A band-filling lower bound for the Hubbard model on the zigzag ladder at n = 1

Spin-½ electrons move on an infinite one-dimensional lattice. The bonds are of two types:
  α (first neighbours): j–(j+1), with t = 1
  β (second neighbours): j–(j+2), with t = 0.8
Each site has four bonds.

  H = −Σ_bonds t T_ij + Σ_sites U d_i,

with T_ij = Σ_σ (c†_iσ c_jσ + h.c.), n_i = n_i↑ + n_i↓ and d_i = n_i↑ n_i↓. Here U = 8. There is n = 1 electron per site, and e is the ground-state energy per site. How well does Pauli's principle for the Hubbard operators bound e?

Bounds are rounded outwards (lower ones down, upper ones up). Gaps and percentages come from the printed numbers.

All sites are equivalent, so a ground state averaged over lattice symmetries and spin rotations has ⟨n_iσ⟩ = 1/2. Split c_σ into ξ_σ = c_σ(1 − n_−σ) and η_σ = c_σ n_−σ. Their mean anticommutators are 1/2 and 1/2, with no cross term. On a site Σ_σ η†η = 2d and ξ†η = 0, so for any μ and λ, H − μN is a quadratic form in (ξ, η). Each level ε of the hopping matrix gives it the block [[ε − μ, ε − λ], [ε − λ, ε − μ + 4]]. Since 0 ≤ A†A ≤ {A, A†} for any sum A of these operators, the matching block of occupations lies between 0 and diag(1/2, 1/2). Its least energy f is the sum of the negative eigenvalues of that diagonal matrix times the form's block. They solve E² − τE + D = 0, with τ the product's trace and D its determinant. With both spins,
  e ≥ μ + 2 avg f(ε),
where avg is the mean over the levels.

The band is ε = −2 cos k − 1.6 cos 2k. Let w sum the products of t over the walks of j steps from the origin to each site. By j:
    1: 1 on (−1), (1); 0.8 on (−2), (2). Σw² = 3.28.
    2: 3.28 on (0); 1.6 on (−3), (−1), (1), (3); 1 on (−2), (2); 0.64 on (−4), (4). Σw² = 23.8176.
    3: 6.84 on (−1), (1); 6.336 on (−2), (2); 4.8 on (0); 2.92 on (−3), (3); 2.4 on (−4), (4); 1.92 on (−5), (5); 0.512 on (−6), (6). Σw² = 233.37088.
    4: 23.8176 on (0); 18.944 on (−1), (1); 15.744 on (−3), (3); 15.52 on (−2), (2); 10.3184 on (−4), (4); 5.248 on (−5), (5); 3.84 on (−6), (6); 2.048 on (−7), (7); 0.4096 on (−8), (8). Σw² ≈ 2568.8.
    5: 67.088 on (−1), (1); 62.72 on (0); 61.9968 on (−2), (2); 45.192 on (−3), (3); 36.48 on (−4), (4); 28.392 on (−5), (5); 15.8784 on (−6), (6); 8.448 on (−7), (7); 5.12 on (−8), (8); 2.048 on (−9), (9); 0.32768 on (−10), (10). Σw² ≈ 29689.
The moment M_j = avg ε^j is (−1)^j w at the start, and M_2j = Σw². These and longer walks give M_1 = 0, M_2 = 3.28, M_3 = −4.8, M_4 = 23.8176, M_5 = −62.72, M_6 = 233.37088, M_7 = −735.7056 and M_8 ≈ 2568.8. Numbers marked ≈ are rounded from exact fractions, which the later steps use.

A site's |t| add up to 3.6, so x = ε/3.6 lies in [−1, 1], and any polynomial p(x) ≤ f there gives a bound. It suffices that p ≤ 0, p ≤ τ and p² − τp + D ≥ 0, which exact root isolation confirms. The mean of x^j is M_j/3.6^j, shown rounded where it is long.
  μ = 2.1, λ = 0: τ = ε − 0.1, D = −0.05ε − 0.9975, p = −1.201x² + 1.8x − 1.096, and 2.1 + 2(−1.096 − 1.201 × 41/162) gives e ≥ −0.7000.
  μ = 2, λ = 0.3: τ = ε, D = 0.15ε − 1.0225, p = 0.241x⁴ − 0.227x³ − 1.382x² + 2.054x − 1.024, and 2 + 2(−1.024 − 1.382 × 41/162 − 0.227 × (−25/243) + 0.241 × 0.14180) gives e ≥ −0.6325.
  μ = 2.2, λ = 0.3: τ = ε − 0.2, D = 0.05ε − 1.0125, p = −0.239x⁶ + 0.111x⁵ + 0.713x⁴ − 0.233x³ − 1.523x² + 2.056x − 1.115, and 2.2 + 2(−1.115 − 1.523 × 41/162 − 0.233 × (−25/243) + 0.713 × 0.14180 + 0.111 × (−0.10373) − 0.239 × 0.10721) gives e ≥ −0.6251.
For the last, with each entry rounded from its exact value:
ε | τ | D | roots | f | p
−3.6 | −3.800 | −1.193 | −4.091, 0.291 | −4.091 | −4.098
−2.7 | −2.900 | −1.148 | −3.253, 0.353 | −3.253 | −3.259
−1.8 | −2.000 | −1.103 | −2.450, 0.450 | −2.450 | −2.457
−0.9 | −1.100 | −1.058 | −1.716, 0.616 | −1.716 | −1.718
0 | −0.200 | −1.013 | −1.111, 0.911 | −1.111 | −1.115
0.9 | 0.700 | −0.968 | −0.694, 1.394 | −0.694 | −0.697
1.8 | 1.600 | −0.923 | −0.450, 2.050 | −0.450 | −0.453
2.7 | 2.500 | −0.878 | −0.312, 2.812 | −0.312 | −0.319
3.6 | 3.400 | −0.833 | −0.229, 3.629 | −0.229 | −0.230

Upper bounds come from trial states. Uncorrelated sites, filled at random so as to minimize just the on-site terms, have energy 0. A Hartree–Fock state in a tripled cell (local spins up to 0.47, hardly any net spin) gives e ≤ −0.2939. Matrix-product states of bond dimension 16, 40 and 100 give e ≤ −0.3576, −0.3602 and −0.3603. A gap is the distance from a lower bound to −0.3603, relative to the energy 0.3603 gained over the uncorrelated sites.

Higher degrees use longer walks:
highest degree allowed | μ | λ | lower bound | gap | seconds
2 | 2.1 | 0 | −0.7000 | 94% | 0.2
4 | 2 | 0.3 | −0.6325 | 76% | 0.1
6 | 2.2 | 0.3 | −0.6251 | 73% | 0.2
8 | 2.03 | 0.29 | −0.6184 | 72% | 0.3
12 | 2.18 | 0.29 | −0.6183 | 72% | 0.4
16 | 2.18 | 0.29 | −0.6183 | 72% | 0.5
24 | 2.37 | 0.29 | −0.6183 | 72% | 1

Bounding the two parts of H separately gives −1.4260 for the free band (at degree 24) and 0 for the on-site term, a gap of 296%. The table's last row closes 76% of that. With λ = μ, so that no multiple of ξ†η = 0 is added to H − μ Σ c†c, degree 24 gives −0.8868 in place of −0.6183.

Anderson's bound instead spreads one cell of H − μN over equivalent terms of an operator h on the sites 0 1 2 3 4 5, numbered from 1, and takes its lowest level over all particle numbers. The best weights, at μ = 3.684, round to
  h = −0.152(T_12 + T_56)/2 − 0.485(T_23 + T_45)/2 − 0.363 T_34 − 0.327(T_13 + T_46)/2 − 0.473(T_24 + T_35)/2 + 0.316(d_1 + d_6)/2 + 1.691(d_2 + d_5)/2 + 5.993(d_3 + d_4)/2 − 0.101(n_1 + n_6)/2 − 0.725(n_2 + n_5)/2 − 2.858(n_3 + n_4)/2.
With 0, 1, 2, … electrons the lowest levels are about 0.00, −1.95, −3.39, −3.75, −4.066, −4.099, −4.102, −4.00, −3.87, −3.40, −2.79, −1.31, 0.63. The proved minimum gives e ≥ −4.1017 + 3.684 = −0.4177.
Below, U varies, and new upper bounds are from mean-field states.
U | separate parts | degree 24 | cluster | upper bound
2 | −1.4260 | −1.0800 | −1.1001 | −0.9184
4 | −1.4260 | −0.8743 | −0.7685 | −0.5335
8 | −1.4260 | −0.6183 | −0.4177 | −0.3603
16 | −1.4260 | −0.3723 | −0.2107 | −0.1519
32 | −1.4260 | −0.1996 | −0.1051 | −0.0766
The cluster beats the degree-24 bound at U = 4, 8, 16 and 32.

Result: −0.4177 ≤ e ≤ −0.3603, a gap of 16%. The lower bound comes from the cluster, as worked above. The best mean-field energy found, −0.2939, is too high by 0.0664 to 0.1238.